Diffusion coefficient of a lattice gas whose particles have two internal states

Each site of an infinite chain is empty (0) or holds one particle, in state X or Y. Strings of adjacent sites change at these rates, which add where two rules make the same change:
X0 ⇌ 0X: 1 both ways
X ⇌ Y: 1 forward, 1/2 back
XY ⇌ YY: 1 forward, 1/2 back
YX ⇌ YY: 1 forward, 1/2 back
In equilibrium the sites are independent, and 0, X, Y have probabilities 2/5, 1/5, 2/5. Particles are conserved, so there is no gap: if nothing else is conserved, hydrodynamics predicts that a wave of small wave number k relaxes at the rate Dk². Bound the Green–Kubo coefficient D.

Bounds are rounded outwards (lower ones down, upper ones up). Percentages come from the printed bounds, and the one after “at least” is rounded down.

The density is 3/5, and the particle number's variance per site is χ = 6/25. By the Varadhan–Spohn formula, Dχ is the infimum of ΣPc(d + δG)². The sum is over the forward moves, of probability P, rate c and particle displacement d, and δG is the change in any weighted count G of local patterns. G = 0 gives Dχ ≤ (2/25) = 2/25, so D ≤ 1/3.

Upper bounds. Let N count a pattern, with * for any site. Scaling one count optimally removes b²/A, where b = ΣPc·d·δG and A = ΣPc·δG². For G = N(XY) − N(YX), the flux Pc splits by (d, δG), apart from (0, 0), as (0, −1): 2/25, (0, 1): 2/25, (1, 0): 18/625, (1, 1): 24/625, (1, 2): 8/625. The distinct gains from a pattern of up to 3 sites that contains no 0, alone or less its mirror image:
G | b | A | D ≤
N(XY) | 4/125 | 27/125 | 0.3136
N(XXY) | 4/625 | 181/3125 | 0.3304
N(XYY) | 8/625 | 372/3125 | 0.3276
N(XY) − N(YX) | 8/125 | 156/625 | 0.2650
N(XXY) − N(YXX) | 8/625 | 976/15625 | 0.3225
N(XYY) − N(YYX) | 16/625 | 0.1782 | 0.3181
Together, N(XY) − N(YX) and N(XXY) − N(YXX) have A = [[3900,380], [380,976]]/15625 and b = (8/125, 8/625). The weights −A⁻¹b = (−0.246, −0.109) remove b·A⁻¹b, and give D ≤ 0.2620.

Lower bounds. Take other reversible rates a, of either sign, on the same moves, such that forward minus backward rates in a window equal h(window less its last site) − h(window less its first). Then ΣPa·δG = 0 for every G, and Cauchy–Schwarz gives Dχ ≥ (ΣPad)²/Σ(Pa²/c).
With each rule padded to 2 sites (an odd extra site goes on the right), take a = 1 for X0→0X (c = 1), 1 for XY→YY (c = 2), −1 for YX→YY (c = 1), and otherwise 0. Here c counts only the rules as padded. Then h = [X], where brackets test a pattern. So Dχ ≥ (2/25)²/(1/5), and D ≥ 2/15.
With each rule padded to 3 sites (an odd extra site goes on the right), take a = 11 for X00→0X0 (c = 1), 11 for X0X→0XX (c = 1), 11 for X0Y→0XY (c = 1), 6 for 0XX→0YX (c = 1), 6 for 0XY→0YY (c = 1), −6 for XX0→XY0 (c = 1), −8 for YX0→YY0 (c = 2), −2 for YXX→YYX (c = 2), −2 for YXY→YYY (c = 2), 2 for XY0→YY0 (c = 1), 2 for XYX→YYX (c = 1), 2 for XYY→YYY (c = 1), and otherwise 0. Here c counts only the rules as padded. Then h = 11[X*] − 6[XX] − 6[XY] + 3[YX] + 3[YY]. So Dχ ≥ (22/25)²/(1678/125), and D ≥ 0.2403.

Optimizing over all patterns, or all such rates, within a window:
sites | independent choices of a | D ≥ | D ≤ | seconds
2 | 1 | 0.1333 | 0.2650 | <0.01
3 | 3 | 0.2403 | 0.26001 | <0.01
4 | 10 | 0.2515 | 0.25966 | 0.04
5 | 28 | 0.2585 | 0.25963 | 0.4
6 | 87 | 0.25918 | – | 0.5

So 0.25918 ≤ D ≤ 0.25963, a width of 0.17% of the upper bound. The uncorrelated estimate G = 0 is too high by at least 28%. With the same rates at other densities (a on 5 sites, G on 4):
density | bound from G = 0 | D ≥ | D ≤
1/7 | 0.3334 | 0.3135 | 0.3141
1/3 | 0.3334 | 0.2893 | 0.2902
9/11 | 0.3334 | 0.2357 | 0.2369
27/29 | 0.3334 | 0.2245 | 0.2257